What an optimal T2′ certificate looks like

Example 1: trans-diazene with its N2–N3 bond stretched to 1.90 Å, in 6-31G

trans-diazene (H₂N₂, SMILES [H]/N=N/[H], with its heavy atoms numbered from the left), with its N2–N3 bond stretched from 1.23 to 1.90 Å. Its nuclei are fixed at these points, in Å:
H1 −0.535 −1.531 0
N2 0.289 −0.905 0
N3 −0.289 0.905 0
H4 0.535 1.531 0
We keep 12 electrons in 20 localized RHF/6-31G orbitals, and freeze 4 core electrons. Filled in Hartree–Fock: 1 = σ(H1–N2), 2 = sp(N2), 3 = σ(N2–N3), 4 = πz(N2–N3), 5 = sp(N3), 6 = σ(N3–H4). Empty: 7 = σ*(H1–N2), 8 = σ*(N2–N3), 9 = πz*(N2–N3), 10 = σ*(N3–H4). Outer (empty, and beyond the valence shells): 11 = s on H1; 12–15 = s, px, py, pz on N2; 16–19 = s, px, py, pz on N3; 20 = s on H4.

H is the Hamiltonian in these orbitals, defined by its integrals rounded to doubles, and E₀ is its lowest singlet energy, in this finite basis and not the continuum. Energies are in millihartree, measured from the Hartree–Fock energy, rounded to −109.69473 hartree. Hartree–Fock means the solution that our iterations reach, which need not be the lowest. Bounds are proved, rounding errors included, and other numbers are only computed. The bounds are rounded outwards, and the windows between them come from the printed numbers. A solve can stop short of its optimum, usually by under 0.1 millihartree, so two solves of the same program can differ slightly.

A lower bound L comes from a semidefinite program that writes H − L as a sum of squares, plus terms that vanish at this electron number and spin. The P, Q and G conditions supply the squares O†O in which O is a sum of terms a_p a_q (P), of terms a†_p a†_q (Q), or of terms a†_p a_q and a constant (G). The T2′ condition supplies (C + u)†(C + u) + (C + v)(C + v)†, whose three-body parts cancel. Here C is a sum of cubic terms a†_p a_q a_r, and u and v are sums of single annihilators. We use the doublet part of T2′, in which C has spin ½ and is a sum of terms E_pq a_r, where E_pq = a†_p↑ a_q↑ + a†_p↓ a_q↓. The dual program minimizes the energy over one- and two-electron density matrices that give the vanishing terms a zero mean and no allowed square a negative one. No real state need have these relaxed density matrices. A square's mean is a quadratic form in its coefficients, so each condition says that this form's matrix has no negative eigenvalue. To write it, we normal-order the terms with respect to Hartree–Fock, and count distinct products of spin-orbital operators as orthonormal.

An upper bound comes from a trial state, for which we try two or more choices of orbitals and starting point, suggested by a rough solve with T2′, and keep the most promising. Apart from the bound, we compute the state's second-order perturbation correction, from a random sample of its terms if there are too many to sum. After the rough solve, each solve starts near the trial state's density matrices or from an earlier solution, so a relaxed value that hardly affects the lower bound can stay too close to the trial state's.

A selected-CI trial state of about 500,000 determinants in natural orbitals gives E₀ ≤ −373.3, and second-order perturbation theory would lower its energy by 0.78. P, Q and G give E₀ ≥ −443.2, so the window between the bounds is 69.9 wide. Adding T2′ gives E₀ ≥ −378.6, a window of 5.3.

Where the energy is. The pair energy of two occupied orbitals is the mean of the terms of H that move an electron from each into the empty orbitals.
pair (a selection) | in the trial state | relaxed, with P, Q and G | relaxed, with T2′ too
3,3: σ(N2–N3), σ(N2–N3) | −42.9 | −44.8 | −42.9
3,4: σ(N2–N3), πz(N2–N3) | −46.8 | −61.3 | −48.2
3,5: σ(N2–N3), sp(N3) | −9.6 | −11.6 | −9.9
3,6: σ(N2–N3), σ(N3–H4) | −10.1 | −12.8 | −10.3
4,4: πz(N2–N3), πz(N2–N3) | −76.5 | −74.1 | −74.9
4,5: πz(N2–N3), sp(N3) | −8.1 | −11.1 | −8.3
4,6: πz(N2–N3), σ(N3–H4) | −8.2 | −11.0 | −8.5
5,5: sp(N3), sp(N3) | −12.3 | −18.4 | −12.9
6,6: σ(N3–H4), σ(N3–H4) | −19.9 | −26.0 | −20.2

Where the slack is. The certificate isn't unique, since a conserved quantity such as N̂ times an annihilator can be moved between C and u and v. We move all of those out of C, which makes its coefficients traceless. A block's weight is the sum of its squared coefficients, its rank counts its orthogonal squares that weigh over 1 millihartree, and its slack is the mean of its squares in the trial state. The slacks add up to the window, apart from rounding. A spin multiplet of squares counts once in the rank, and in full in the weight. With T2′, the ranks can depend on how many squares our solver starts with, and need not be what the optimum requires. With P, Q and G alone:
block | rank | weight | slack
singlet P | 104 | 11000 | 7.26
triplet P | 72 | 19000 | 6.83
singlet Q | 18 | 1700 | 7.70
triplet Q | 2 | 82 | 0.51
singlet G | 92 | 20000 | 34.21
triplet G | 51 | 9000 | 13.36
With T2′:
block | rank | weight | slack
singlet P | 40 | 3700 | 0.07
triplet P | 22 | 1300 | 0.01
singlet Q | 4 | 730 | 0.22
triplet Q | 0 | under 1 | 0.00
singlet G | 19 | 2700 | 0.63
triplet G | 3 | 31 | 0.00
T2′ | 23 | 28000 | 4.27

Dressed annihilators. The Hartree–Fock state is annihilated by a_s if s is empty and by a†_s if s is filled. So call a_s the leading term of s, in u if s is empty and in v if it is filled. Let Z be the Gram matrix of the T2′ squares' coefficients, shared equally between the two spins, and let W be its block on the leading terms. Column s of Z W⁻¹ defines a square τ_s with the coefficient 1 on the leading term of s and 0 on the other leading terms. Here W is nearly singular, so in forming the τ_s we don't count the leading term of 5. With no repulsion, W could be f − μ on the empty orbitals and μ − f on the filled ones, for the Fock matrix f and a Fermi level μ. The table compares them, for the valence orbitals and one outer orbital of each type. It then gives, in thousandths, the trial state's mean of the leading term's square alone (n_s or 1 − n_s, for one spin), its mean of τ_s, and the mean of τ_s at the relaxed density matrices of P, Q and G, where a negative value is a violation. We start the solver with each W_ss near |f_ss − μ|. We stop it once the bound has settled, so a W_ss that hardly affects the bound can still be well off its optimal value.
orbital (a selection) | f_ss | W_ss | leading term alone | τ_s | τ_s, relaxed
1 σ(H1–N2) | −891 | 422 | 16.4 | 0.47 | −5.0
2 sp(N2) | −720 | 173 | 16.4 | 2.18 | −7.5
3 σ(N2–N3) | −546 | 160 | 91.3 | 2.16 | −21.8
4 πz(N2–N3) | −367 | 66 | 237.3 | 4.16 | −33.1
5 sp(N3) | −720 | 173 | 16.4 | – | –
6 σ(N3–H4) | −891 | 422 | 16.4 | 0.29 | −11.1
7 σ*(H1–N2) | 503 | 444 | 15.5 | 0.28 | −5.8
8 σ*(N2–N3) | 150 | 114 | 98.2 | 3.77 | −27.5
9 πz*(N2–N3) | −1 | 17 | 230.6 | 15.31 | −60.7
10 σ*(N3–H4) | 503 | 444 | 15.5 | 0.29 | −6.0
11 outer s(H1) | 845 | 794 | 1.2 | 0.07 | −0.2
12 outer s(N2) | 1270 | 1131 | 4.0 | 0.07 | −0.6
13 outer px(N2) | 995 | 875 | 4.7 | 0.09 | −1.5

Off the diagonal:
orbitals (a selection) | f_st | W_st
5,6 (occupied) | −240 | 190
2,3 (occupied) | −126 | 81
1,3 (occupied) | −68 | 44
1,5 (occupied) | −27 | 18
7,11 (empty) | −371 | −307
9,15 (empty) | −109 | −54
8,14 (empty) | −107 | −61
12,16 (empty) | −106 | −96

Double excitations. If the state has the amplitude t on the excitation i↑ j↓ → a↑ b↓, then to first order τ_a needs the term −t E_bj a_i and τ_i the term t E_jb a_a, in order to vanish on it. First-order perturbation theory with the diagonal of f gives t = −(ai|bj)/Δ, where Δ = f_aa + f_bb − f_ii − f_jj. The trial state's counterpart is ⟨a†_a↑ a†_b↓ a_j↓ a_i↑⟩.
i,j → a,b (a selection) | (ai|bj) | Δ | first-order t | trial state | coefficient in τ_a | in τ_i
1,1 → 11,11: σ(H1–N2), σ(H1–N2) → outer s(H1), outer s(H1) | 69 | 3472 | −0.020 | −0.021 | 0.022 | −0.016
1,2 → 7,7: σ(H1–N2), sp(N2) → σ*(H1–N2), σ*(H1–N2) | −17 | 2617 | 0.006 | 0.021 | −0.020 | 0.020
1,3 → 7,8: σ(H1–N2), σ(N2–N3) → σ*(H1–N2), σ*(N2–N3) | −60 | 2090 | 0.029 | 0.027 | −0.022 | 0.022
2,1 → 12,7: sp(N2), σ(H1–N2) → outer s(N2), σ*(H1–N2) | 51 | 3384 | −0.015 | −0.016 | 0.017 | 0.002
2,2 → 8,8: sp(N2), sp(N2) → σ*(N2–N3), σ*(N2–N3) | 51 | 1740 | −0.029 | −0.033 | 0.047 | −0.095
2,2 → 12,12: sp(N2), sp(N2) → outer s(N2), outer s(N2) | 74 | 3980 | −0.019 | −0.023 | 0.021 | 0.002
2,2 → 13,12: sp(N2), sp(N2) → outer px(N2), outer s(N2) | 63 | 3705 | −0.017 | −0.023 | 0.021 | −0.003
2,2 → 13,13: sp(N2), sp(N2) → outer px(N2), outer px(N2) | 68 | 3430 | −0.020 | −0.026 | 0.027 | −0.007
2,4 → 8,9: sp(N2), πz(N2–N3) → σ*(N2–N3), πz*(N2–N3) | −14 | 1236 | 0.011 | 0.023 | −0.084 | 0.043
3,1 → 7,8: σ(N2–N3), σ(H1–N2) → σ*(H1–N2), σ*(N2–N3) | −13 | 2090 | 0.006 | 0.019 | −0.012 | 0.013
3,2 → 8,8: σ(N2–N3), sp(N2) → σ*(N2–N3), σ*(N2–N3) | −7 | 1566 | 0.004 | 0.040 | −0.047 | 0.046
3,2 → 8,12: σ(N2–N3), sp(N2) → σ*(N2–N3), outer s(N2) | −53 | 2686 | 0.020 | 0.018 | −0.018 | 0.015
3,3 → 8,8: σ(N2–N3), σ(N2–N3) → σ*(N2–N3), σ*(N2–N3) | 199 | 1392 | −0.143 | −0.205 | 0.224 | −0.161
3,4 → 9,8: σ(N2–N3), πz(N2–N3) → πz*(N2–N3), σ*(N2–N3) | 18 | 1062 | −0.017 | −0.099 | 0.120 | −0.048
4,1 → 7,9: πz(N2–N3), σ(H1–N2) → σ*(H1–N2), πz*(N2–N3) | −14 | 1760 | 0.008 | 0.023 | −0.013 | 0.022
4,1 → 9,7: πz(N2–N3), σ(H1–N2) → πz*(N2–N3), σ*(H1–N2) | −59 | 1760 | 0.034 | 0.023 | −0.033 | 0.024
4,3 → 9,8: πz(N2–N3), σ(N2–N3) → πz*(N2–N3), σ*(N2–N3) | 167 | 1062 | −0.157 | −0.109 | 0.238 | −0.124
4,4 → 8,8: πz(N2–N3), πz(N2–N3) → σ*(N2–N3), σ*(N2–N3) | 19 | 1034 | −0.018 | −0.017 | 0.055 | −0.011
4,4 → 9,9: πz(N2–N3), πz(N2–N3) → πz*(N2–N3), πz*(N2–N3) | 204 | 732 | −0.279 | −0.374 | 0.627 | −0.335
4,6 → 19,10: πz(N2–N3), σ(N3–H4) → outer pz(N3), σ*(N3–H4) | −51 | 2703 | 0.019 | 0.016 | −0.021 | 0.029
6,6 → 10,10: σ(N3–H4), σ(N3–H4) → σ*(N3–H4), σ*(N3–H4) | 171 | 2788 | −0.061 | −0.085 | 0.067 | −0.063

Other terms. These are the largest coefficients of E_pq a_r in some of the τ_s. Before each we give the integral (sr|pq), to which its product with a†_s contributes.

τ_3, led by σ(N2–N3):
p,q,r | (sr|pq) | coefficient
2,2,8: sp(N2), sp(N2), σ*(N2–N3) | 180 | −0.17
5,5,8: sp(N3), sp(N3), σ*(N2–N3) | −180 | 0.17
3,8,8: σ(N2–N3), σ*(N2–N3), σ*(N2–N3) | 199 | −0.16
18,18,8: outer py(N3), outer py(N3), σ*(N2–N3) | −126 | 0.15
9,4,8: πz*(N2–N3), πz(N2–N3), σ*(N2–N3) | 167 | −0.15
1,1,8: σ(H1–N2), σ(H1–N2), σ*(N2–N3) | 157 | −0.15
16,16,8: outer s(N3), outer s(N3), σ*(N2–N3) | −116 | 0.14
7,7,8: σ*(H1–N2), σ*(H1–N2), σ*(N2–N3) | 136 | −0.14

τ_4, led by πz(N2–N3):
p,q,r | (sr|pq) | coefficient
2,9,2: sp(N2), πz*(N2–N3), sp(N2) | 49 | −0.41
5,9,5: sp(N3), πz*(N2–N3), sp(N3) | −49 | 0.41
15,15,9: outer pz(N2), outer pz(N2), πz*(N2–N3) | 155 | −0.38
19,19,9: outer pz(N3), outer pz(N3), πz*(N2–N3) | −155 | 0.38
15,9,15: outer pz(N2), πz*(N2–N3), outer pz(N2) | 60 | −0.37
19,9,19: outer pz(N3), πz*(N2–N3), outer pz(N3) | −60 | 0.37
2,2,9: sp(N2), sp(N2), πz*(N2–N3) | 193 | −0.37
5,5,9: sp(N3), sp(N3), πz*(N2–N3) | −193 | 0.37

τ_7, led by σ*(H1–N2):
p,q,r | (sr|pq) | coefficient
2,2,2: sp(N2), sp(N2), sp(N2) | 51 | 0.13
11,11,2: outer s(H1), outer s(H1), sp(N2) | −44 | −0.11
1,1,2: σ(H1–N2), σ(H1–N2), sp(N2) | −49 | −0.10
7,7,1: σ*(H1–N2), σ*(H1–N2), σ(H1–N2) | −2 | 0.10
7,1,13: σ*(H1–N2), σ(H1–N2), outer px(N2) | 56 | 0.10
7,7,2: σ*(H1–N2), σ*(H1–N2), sp(N2) | −41 | −0.09
1,1,7: σ(H1–N2), σ(H1–N2), σ*(H1–N2) | 673 | 0.09
11,11,1: outer s(H1), outer s(H1), σ(H1–N2) | 97 | 0.08

τ_9, led by πz*(N2–N3):
p,q,r | (sr|pq) | coefficient
2,4,2: sp(N2), πz(N2–N3), sp(N2) | 49 | 0.78
5,4,5: sp(N3), πz(N2–N3), sp(N3) | −49 | −0.78
2,2,4: sp(N2), sp(N2), πz(N2–N3) | 193 | 0.72
5,5,4: sp(N3), sp(N3), πz(N2–N3) | −193 | −0.71
9,4,4: πz*(N2–N3), πz(N2–N3), πz(N2–N3) | 204 | 0.63
2,9,2: sp(N2), πz*(N2–N3), sp(N2) | 54 | 0.53
5,9,5: sp(N3), πz*(N2–N3), sp(N3) | 54 | 0.53
16,16,4: outer s(N3), outer s(N3), πz(N2–N3) | −128 | −0.51

How the squares rebuild H. The term a†_s↑ a†_p↓ a_q↓ a_r↑ has the coefficient (sr|pq) in H. The T2′ squares supply it through products of a cubic term with a single operator from u or v, which can carry any of the four indices, and through products of two cubic terms. Up to rounding, the parts in each row add up to the integral.
integral (a selection) | value | single s | single r | single p | single q | two cubic terms | P | Q and G
(2,3|2,3) | 40 | 5 | −4 | 5 | −4 | −5 | 0 | 42
(2,3|12,14) | 38 | 17 | 5 | 0 | 8 | 7 | 1 | 0
(2,4|2,4) | 46 | 10 | −2 | 10 | −2 | 4 | 0 | 25
(2,4|2,9) | 49 | 12 | 0 | 14 | 1 | 7 | 0 | 15
(2,4|12,15) | 50 | 18 | 8 | −1 | 12 | 11 | 1 | 0
(3,8|3,8) | 199 | 26 | 28 | 26 | 28 | 46 | 1 | 43
(3,8|18,8) | 82 | 9 | 1 | 24 | −14 | 37 | 0 | 26
(4,9|4,9) | 204 | 27 | 13 | 27 | 13 | 85 | 1 | 39
(4,9|19,9) | −88 | −5 | −1 | −28 | 3 | −35 | 0 | −22
(7,11|7,11) | 93 | −8 | −5 | −8 | −5 | −8 | 124 | 1
(9,19|9,19) | 84 | −1 | 30 | −1 | 30 | 6 | 6 | 14

Example 2: the molecule CH₈N₂OSi (SMILES ONNC[SiH3]) with its O–N2–N3–C dihedral at 0°, in the valence orbitals of 6-31G

The definitions and methods carry over from above, with every symbol now referring to this example.

The molecule CH₈N₂OSi (SMILES ONNC[SiH3], with its heavy atoms numbered from the left), turned about its N2–N3 bond so that the dihedral O–N2–N3–C is 0° (from 58°). Its nuclei are fixed at these points, in Å:
O −0.064 −0.745 −2.316
N2 0.004 0.648 −1.859
N3 0.029 0.77 −0.489
C −0.015 −0.456 0.302
Si −0.018 −0.051 2.161
H6 0.825 −0.945 −2.631
H7 −0.878 1.037 −2.194
H8 0.82 1.35 −0.226
H9 0.814 −1.13 0.045
H10 −0.939 −0.976 0.029
H11 1.253 0.597 2.504
H12 −1.129 0.851 2.455
H13 −0.145 −1.305 2.905
We keep 32 electrons in 28 localized RHF/6-31G valence orbitals, freeze 18 core electrons and leave out everything beyond the span of the intrinsic atomic orbitals (built on a minimal ANO-RCC basis). Filled in Hartree–Fock: 1 = sp(O), 2 = p(O), 3 = σ(O–N2), 4 = σ(O–H6), 5 = sp(N2), 6 = σ(N2–N3), 7 = σ(N2–H7), 8 = sp(N3), 9 = σ(N3–C), 10 = σ(N3–H8), 11 = σ(C–Si), 12 = σ(C–H9), 13 = σ(C–H10), 14 = σ(Si–H11), 15 = σ(Si–H12), 16 = σ(Si–H13). Empty: 17 = σ*(O–N2), 18 = σ*(O–H6), 19 = σ*(N2–N3), 20 = σ*(N2–H7), 21 = σ*(N3–C), 22 = σ*(N3–H8), 23 = σ*(C–Si), 24 = σ*(C–H9), 25 = σ*(C–H10), 26 = σ*(Si–H11), 27 = σ*(Si–H12), 28 = σ*(Si–H13).

Energies are in millihartree, measured from the Hartree–Fock energy, rounded to −514.91828 hartree.

A selected-CI trial state of about 500,000 determinants in localized orbitals gives E₀ ≤ −285.1, and second-order perturbation theory would lower its energy by 2.6. P, Q and G give E₀ ≥ −385.9, so the window between the bounds is 100.8 wide. Adding T2′ gives E₀ ≥ −290.1, a window of 5.0.

Where the energy is.
pair (a selection) | in the trial state | relaxed, with P, Q and G | relaxed, with T2′ too
3,3: σ(O–N2), σ(O–N2) | −26.0 | −27.6 | −26.1
4,4: σ(O–H6), σ(O–H6) | −16.3 | −17.7 | −16.4
6,6: σ(N2–N3), σ(N2–N3) | −17.1 | −20.4 | −17.2
7,7: σ(N2–H7), σ(N2–H7) | −16.1 | −19.5 | −16.2
9,9: σ(N3–C), σ(N3–C) | −14.4 | −18.4 | −14.6
10,10: σ(N3–H8), σ(N3–H8) | −15.9 | −19.3 | −16.0
12,12: σ(C–H9), σ(C–H9) | −14.7 | −18.9 | −14.9
13,13: σ(C–H10), σ(C–H10) | −14.9 | −19.0 | −15.0

Where the slack is. With P, Q and G alone:
block | rank | weight | slack
singlet P | 39 | 1500 | 3.69
triplet P | 8 | 640 | 1.32
singlet Q | 93 | 7600 | 12.90
triplet Q | 50 | 9100 | 10.65
singlet G | 163 | 26000 | 55.52
triplet G | 95 | 9600 | 16.60
With T2′:
block | rank | weight | slack
singlet P | 12 | 830 | 0.09
triplet P | 0 | under 1 | 0.00
singlet Q | 24 | 3400 | 0.13
triplet Q | 7 | 300 | 0.00
singlet G | 13 | 2200 | 0.73
triplet G | 7 | 95 | 0.00
T2′ | 30 | 28000 | 3.94

Dressed annihilators.
orbital | f_ss | W_ss | leading term alone | τ_s | τ_s, relaxed
1 sp(O) | −823 | 478 | 3.0 | 0.11 | −0.2
2 p(O) | −524 | 182 | 1.5 | 0.16 | −1.1
3 σ(O–N2) | −826 | 509 | 22.2 | 0.26 | −5.5
4 σ(O–H6) | −1003 | 682 | 10.7 | 0.09 | −1.5
5 sp(N2) | −535 | 203 | 3.9 | 0.42 | −1.8
6 σ(N2–N3) | −937 | 608 | 13.5 | 0.25 | −6.1
7 σ(N2–H7) | −864 | 562 | 11.7 | 0.14 | −4.0
8 sp(N3) | −474 | 160 | 4.0 | 0.44 | −2.7
9 σ(N3–C) | −839 | 525 | 12.8 | 0.26 | −7.9
10 σ(N3–H8) | −831 | 537 | 11.5 | 0.16 | −4.1
11 σ(C–Si) | −596 | 343 | 13.2 | 0.32 | −10.6
12 σ(C–H9) | −668 | 402 | 11.5 | 0.18 | −5.6
13 σ(C–H10) | −664 | 404 | 11.6 | 0.17 | −5.8
14 σ(Si–H11) | −554 | 342 | 11.6 | 0.14 | −5.0
15 σ(Si–H12) | −552 | 341 | 11.8 | 0.14 | −4.9
16 σ(Si–H13) | −555 | 349 | 11.7 | 0.14 | −5.0
17 σ*(O–N2) | 398 | 231 | 26.9 | 0.46 | −5.3
18 σ*(O–H6) | 538 | 371 | 12.3 | 0.13 | −1.3
19 σ*(N2–N3) | 600 | 414 | 16.4 | 0.35 | −10.8
20 σ*(N2–H7) | 570 | 425 | 12.6 | 0.16 | −4.8
21 σ*(N3–C) | 591 | 412 | 14.1 | 0.33 | −9.2
22 σ*(N3–H8) | 600 | 452 | 12.1 | 0.18 | −5.1
23 σ*(C–Si) | 355 | 256 | 12.6 | 0.33 | −5.8
24 σ*(C–H9) | 629 | 497 | 11.9 | 0.18 | −5.7
25 σ*(C–H10) | 631 | 492 | 11.6 | 0.16 | −4.6
26 σ*(Si–H11) | 425 | 348 | 11.8 | 0.16 | −5.6
27 σ*(Si–H12) | 431 | 353 | 11.9 | 0.15 | −5.5
28 σ*(Si–H13) | 432 | 357 | 11.9 | 0.17 | −5.3

Off the diagonal:
orbitals (a selection) | f_st | W_st
1,4 (occupied) | −284 | 275
1,3 (occupied) | −208 | 178
3,4 (occupied) | −180 | 153
6,7 (occupied) | −177 | 153
17,21 (empty) | 66 | 57
17,19 (empty) | 53 | 44
21,28 (empty) | −51 | −44
17,18 (empty) | −49 | −38

Double excitations.
i,j → a,b (a selection) | (ai|bj) | Δ | first-order t | trial state | coefficient in τ_a | in τ_i
1,1 → 17,17: sp(O), sp(O) → σ*(O–N2), σ*(O–N2) | 46 | 2442 | −0.019 | −0.023 | 0.016 | −0.027
1,3 → 17,17: sp(O), σ(O–N2) → σ*(O–N2), σ*(O–N2) | −11 | 2445 | 0.004 | 0.023 | −0.021 | 0.030
1,4 → 18,18: sp(O), σ(O–H6) → σ*(O–H6), σ*(O–H6) | −17 | 2902 | 0.006 | 0.023 | −0.021 | 0.028
3,3 → 17,17: σ(O–N2), σ(O–N2) → σ*(O–N2), σ*(O–N2) | 203 | 2448 | −0.083 | −0.123 | 0.096 | −0.133
3,6 → 17,19: σ(O–N2), σ(N2–N3) → σ*(O–N2), σ*(N2–N3) | −53 | 2761 | 0.019 | 0.022 | −0.019 | 0.025
3,7 → 17,20: σ(O–N2), σ(N2–H7) → σ*(O–N2), σ*(N2–H7) | −58 | 2658 | 0.022 | 0.024 | −0.020 | 0.027
4,4 → 18,18: σ(O–H6), σ(O–H6) → σ*(O–H6), σ*(O–H6) | 181 | 3082 | −0.059 | −0.088 | 0.075 | −0.085
5,5 → 17,17: sp(N2), sp(N2) → σ*(O–N2), σ*(O–N2) | 41 | 1866 | −0.022 | −0.029 | 0.031 | −0.031
6,6 → 19,19: σ(N2–N3), σ(N2–N3) → σ*(N2–N3), σ*(N2–N3) | 190 | 3074 | −0.062 | −0.086 | 0.073 | −0.087
6,7 → 19,20: σ(N2–N3), σ(N2–H7) → σ*(N2–N3), σ*(N2–H7) | 57 | 2971 | −0.019 | −0.022 | 0.020 | −0.023
9,9 → 21,21: σ(N3–C), σ(N3–C) → σ*(N3–C), σ*(N3–C) | 168 | 2860 | −0.059 | −0.081 | 0.072 | −0.079
9,10 → 21,22: σ(N3–C), σ(N3–H8) → σ*(N3–C), σ*(N3–H8) | 59 | 2861 | −0.021 | −0.023 | 0.021 | −0.023
10,10 → 22,22: σ(N3–H8), σ(N3–H8) → σ*(N3–H8), σ*(N3–H8) | 173 | 2862 | −0.060 | −0.088 | 0.075 | −0.082
11,11 → 23,23: σ(C–Si), σ(C–Si) → σ*(C–Si), σ*(C–Si) | 109 | 1902 | −0.057 | −0.083 | 0.075 | −0.074
11,12 → 23,24: σ(C–Si), σ(C–H9) → σ*(C–Si), σ*(C–H9) | 46 | 2248 | −0.020 | −0.023 | 0.021 | −0.021
11,13 → 23,25: σ(C–Si), σ(C–H10) → σ*(C–Si), σ*(C–H10) | 46 | 2246 | −0.020 | −0.023 | 0.022 | −0.022
12,12 → 24,24: σ(C–H9), σ(C–H9) → σ*(C–H9), σ*(C–H9) | 157 | 2594 | −0.061 | −0.089 | 0.074 | −0.080
13,13 → 25,25: σ(C–H10), σ(C–H10) → σ*(C–H10), σ*(C–H10) | 158 | 2590 | −0.061 | −0.090 | 0.078 | −0.076
14,14 → 26,26: σ(Si–H11), σ(Si–H11) → σ*(Si–H11), σ*(Si–H11) | 123 | 1958 | −0.063 | −0.097 | 0.077 | −0.082
15,15 → 27,27: σ(Si–H12), σ(Si–H12) → σ*(Si–H12), σ*(Si–H12) | 124 | 1966 | −0.063 | −0.098 | 0.078 | −0.083
16,16 → 28,28: σ(Si–H13), σ(Si–H13) → σ*(Si–H13), σ*(Si–H13) | 124 | 1974 | −0.063 | −0.098 | 0.077 | −0.082

Other terms.

τ_9, led by σ(N3–C):
p,q,r | (sr|pq) | coefficient
8,8,21: sp(N3), sp(N3), σ*(N3–C) | 143 | −0.12
19,19,21: σ*(N2–N3), σ*(N2–N3), σ*(N3–C) | 130 | −0.11
25,25,21: σ*(C–H10), σ*(C–H10), σ*(N3–C) | −91 | 0.11
24,24,21: σ*(C–H9), σ*(C–H9), σ*(N3–C) | −91 | 0.11
13,13,21: σ(C–H10), σ(C–H10), σ*(N3–C) | −88 | 0.11
12,12,21: σ(C–H9), σ(C–H9), σ*(N3–C) | −89 | 0.11
6,6,21: σ(N2–N3), σ(N2–N3), σ*(N3–C) | 115 | −0.11
11,11,21: σ(C–Si), σ(C–Si), σ*(N3–C) | −83 | 0.11

τ_17, led by σ*(O–N2):
p,q,r | (sr|pq) | coefficient
3,3,17: σ(O–N2), σ(O–N2), σ*(O–N2) | 670 | 0.25
1,1,17: sp(O), sp(O), σ*(O–N2) | 532 | 0.24
2,2,17: p(O), p(O), σ*(O–N2) | 543 | 0.22
2,2,3: p(O), p(O), σ(O–N2) | 177 | 0.17
1,1,3: sp(O), sp(O), σ(O–N2) | 189 | 0.16
4,4,3: σ(O–H6), σ(O–H6), σ(O–N2) | 158 | 0.16
4,4,17: σ(O–H6), σ(O–H6), σ*(O–N2) | 497 | 0.15
17,17,17: σ*(O–N2), σ*(O–N2), σ*(O–N2) | 688 | 0.14

τ_19, led by σ*(N2–N3):
p,q,r | (sr|pq) | coefficient
6,6,19: σ(N2–N3), σ(N2–N3), σ*(N2–N3) | 714 | 0.14
5,5,19: sp(N2), sp(N2), σ*(N2–N3) | 523 | 0.09
5,5,6: sp(N2), sp(N2), σ(N2–N3) | 140 | 0.08
8,8,6: sp(N3), sp(N3), σ(N2–N3) | −135 | −0.08
19,19,19: σ*(N2–N3), σ*(N2–N3), σ*(N2–N3) | 716 | 0.08
7,7,6: σ(N2–H7), σ(N2–H7), σ(N2–N3) | 121 | 0.08
10,10,6: σ(N3–H8), σ(N3–H8), σ(N2–N3) | −120 | −0.07
17,17,6: σ*(O–N2), σ*(O–N2), σ(N2–N3) | 123 | 0.07

How the squares rebuild H.
integral (a selection) | value | single s | single r | single p | single q | two cubic terms | P | Q and G
(1,2|1,2) | 105 | 3 | 2 | 3 | 2 | 0 | 0 | 97
(1,3|1,17) | 41 | 13 | −3 | 10 | 6 | −1 | 0 | 16
(2,4|2,4) | 61 | 8 | −8 | 8 | −8 | −9 | 0 | 70
(2,4|2,18) | 31 | 2 | 0 | 1 | 14 | 0 | 0 | 15
(3,17|3,17) | 203 | 59 | 22 | 59 | 22 | 1 | 2 | 38
(6,17|19,17) | 22 | 10 | 5 | 1 | 5 | 1 | 0 | 1
(6,19|6,19) | 190 | 47 | 30 | 47 | 30 | −10 | 3 | 43
(7,17|20,17) | 23 | 9 | 5 | 1 | 5 | 3 | −1 | 1
(17,19|17,19) | 28 | 2 | 6 | 2 | 6 | −6 | 15 | 1
(19,21|19,21) | 24 | 2 | 2 | 2 | 2 | −4 | 20 | 1